Delsarte–Yudin bounds for 68 axes on ℝP³ with the Riesz repulsion 1/√r

N = 68 undirected axes in ℝ⁴ act as classical particles. Two at an angle θ have the distance r = sin θ. (As unit quaternions they are orientations of a rigid body, and θ is half the rotation angle.) The energy E sums 1/√r over all 2278 pairs, and E₀ is its minimum.

Bounds are rounded outwards (lower ones down, upper ones up). Gaps come from the printed bounds, and shares of the gap are rounded so that they add up.

With t = cos²θ, a pair has f(t) = 1/(1 − t)^(1/4). The zonal polynomials of ℝP³ are P₁ = (4t − 1)/3, P₂ = (16t² − 12t + 1)/5, P₃ = (64t³ − 80t² + 24t − 1)/7, P₄ = (256t⁴ − 448t³ + 240t² − 40t + 1)/9, P₅ = (1024t⁵ − 2304t⁴ + 1792t³ − 560t² + 60t − 1)/11, P₆ = (4096t⁶ − 11264t⁵ + 11520t⁴ − 5376t³ + 1120t² − 84t + 1)/13, … By the addition theorem, each structure factor S_k = 1 + (1/34) Σ_pairs P_k(t) is a sum of squares. For h = Σ c_k P_k,
E = 2312 c₀ − 34 h(1) + Σ_pairs (f − h) + 34 Σ_(k≥1) c_k S_k,
so E₀ ≥ 2312 c₀ − 34 h(1) if h ≤ f and c₁, c₂, … ≥ 0.

Where should h touch f? The uniform moments are ⟨t^j⟩ = 1/4, 1/8, 5/64, 7/128, 21/512, 33/1024, … If S₁ to S_m vanished, a particle's 67 partners would have Σ t^j = 68⟨t^j⟩ − 1 = 16, 15/2, 69/16, 87/32, 229/128, 305/256, … up to j = m. Rule m, the Gauss or Radau quadrature for these sums, puts w partners at each root t of a polynomial. As f's derivatives are nonnegative, its Hermite interpolant there is an h ≤ f. Each has c_k ≥ 0, and proves E₀ ≥ 34 Σ w f. The last column is the rule's own 1 + Σ w P_(m+1)(t), which no real configuration can make negative. All entries are calculated from the unrounded t and w.
m | polynomial | t (w) | f(t) | lower bound | S_(m+1)
1 | 67t − 16 | 0.239 (67) | 1.071 | 2438.8 | −12
2 | t(32t − 15) | 0 (32.87), 15/32 (34.13) | 1.000, 1.171 | 2476.8 | −7.3
3 | 232t² − 159t + 12 | 0.086 (47.07), 0.599 (19.93) | 1.023, 1.257 | 2488.41 | −4.3
4 | t(64t² − 56t + 9) | 0 (20.78), 0.212 (32.48), 0.663 (13.74) | 1.000, 1.061, 1.312 | 2491.770 | −1.5
5 | 528t³ − 520t² + 114t − 3 | 0.030 (29.92), 0.275 (24.99), 0.679 (12.09) | 1.008, 1.084, 1.329 | 2492.274 | 2.5
At m = 6, the rule has a root outside (0, 1). Rule 5 has S₇ = 4.1, S₈ = −3.4, S₉ = 2.3, S₁₀ = 0.62, S₁₁ = 1.5.

For an explicit h of degree 5, round the nodes to 0.03, 0.03, 0.28, 0.28, 0.68, 0.68 (doubled where h is tangent). Calculated unrounded and shown to 6 decimals, f's divided differences are
order 0: 1.007644, 1.007644, 1.085593, 1.085593, 1.329574, 1.329574
order 1: 0.259702, 0.311795, 0.376942, 0.609953, 1.03873
order 2: 0.208372, 0.260588, 0.582529, 1.071941
order 3: 0.208864, 0.495294, 1.223529
order 4: 0.440661, 1.120362
order 5: 1.045693
h = 1.007644 + 0.259702(t − 0.03) + 0.208372(t − 0.03)² + 0.208864(t − 0.03)²(t − 0.28) + 0.440661(t − 0.03)²(t − 0.28)² + 1.045693(t − 0.03)²(t − 0.28)²(t − 0.68)
= 0.999969 + 0.252379t + 0.101383t² + 0.494577t³ − 0.91874t⁴ + 1.045693t⁵
= 1.107021 + 0.42922 P₁ + 0.248938 P₂ + 0.128432 P₃ + 0.050417 P₄ + 0.011233 P₅.
Here f − h = (t − 0.03)²(t − 0.28)²(t − 0.68)² f⁽⁶⁾(ξ)/720 ≥ 0, h(1) = 1.97526 and E₀ ≥ 2492.27.

Rule 5 violates S₈ ≥ 0. Linear programs go further, with h ≤ f proved in interval arithmetic.
degree | k > 5 held at S_k ≈ 0 | nearest shells t (w) with w ≥ 0.01, uncertified | lower bound | next S_k ≤ −0.002 (k ≤ 20) | seconds
8 | 8 | 0.084 (20.53), 0.301 (20.79), 0.682 (11.77) | 2492.322 | S₉ = −1.7 | 0.04
9 | 8, 9 | 0.156 (17.97), 0.335 (14.92), 0.684 (11.49) | 2492.350 | S₁₂ = −0.61 | 0.04
12 | 8, 9, 12 | 0.162 (17.68), 0.338 (14.44), 0.684 (11.48) | 2492.351 | S₁₅ = −0.43 | 0.05
15 | 8, 9, 12, 15 | 0.165 (17.41), 0.338 (14.33), 0.684 (11.48) | 2492.352 | S₁₈ = −0.090 | 0.05
20 | 8, 9, 12, 15, 18 | 0.165 (17.37), 0.338 (14.33), 0.684 (11.48) | 2492.352 | – | 0.06

The best of 1000 numerical descents has, numerically, 9 kinds of site, with t from 0 to 0.735. Its verified energy gives 2492.352 ≤ E₀ ≤ 2492.496. Random positions average 2535.04, so the correlation energy (the amount that the upper bound saves) is 42.54. Relative to the correlation energy, the gap is 126% at degree 1, 37% at 2, 9.6% at 3, 1.7% at 4, 0.52% at 5, 0.41% at 8, 0.34% at 9, 0.34% at 12, 0.34% at 15 and 0.34% at 20.

Of the remaining gap of 0.144, Σ (f − h) supplies 57.3% (all shares are uncertified, and from unrounded values). Here the trial's pairs are assigned to the relaxed optimum's nearest shell in t:
r | partners, relaxed | partners, trial | share of gap
0.562 | 11.5 | 11.88 | 50.2%
0.813 | 14.3 | 12.76 | 6.6%
0.914 | 17.4 | 17.88 | 0.5%
0.978 | 4.96 | 6.71 | under 0.1%
0.994 | 17.4 | 8.35 | under 0.1%
1.000 | 1.51 | 9.41 | under 0.1%
The S_k supply 42.7%, with 6.8% from those that the next table leaves out. Forbidding P_k at degree 20 adds the last column to the relative gap. A 0 means zero within the solvers' tolerance.
k | c_k | relaxed S_k | trial S_k | share of gap | loss
1 | 0.430 | 0 | 4.4×10⁻⁷ | under 0.1% | 430%
2 | 0.250 | 0 | 0.00013 | 0.8% | 108%
3 | 0.130 | 0 | 0.00084 | 2.6% | 32%
4 | 0.0523 | 0 | 0.0089 | 11.0% | 8.9%
5 | 0.0124 | 0 | 0.035 | 10.2% | 0.92%
6 | 0 | 3.1 | 3.4 | 0% | 0
7 | 0 | 1.9 | 1.1 | 0% | 0
8 | 0.00121 | 0 | 0.39 | 11.3% | 0.18%

No slack term can exceed the gap, so a ground state has every r ≥ 0.28 (by interval bounds on the last f − h; the trial's least is 0.515) and S₁ ≤ 0.144/(34c₁) ≤ 0.0099.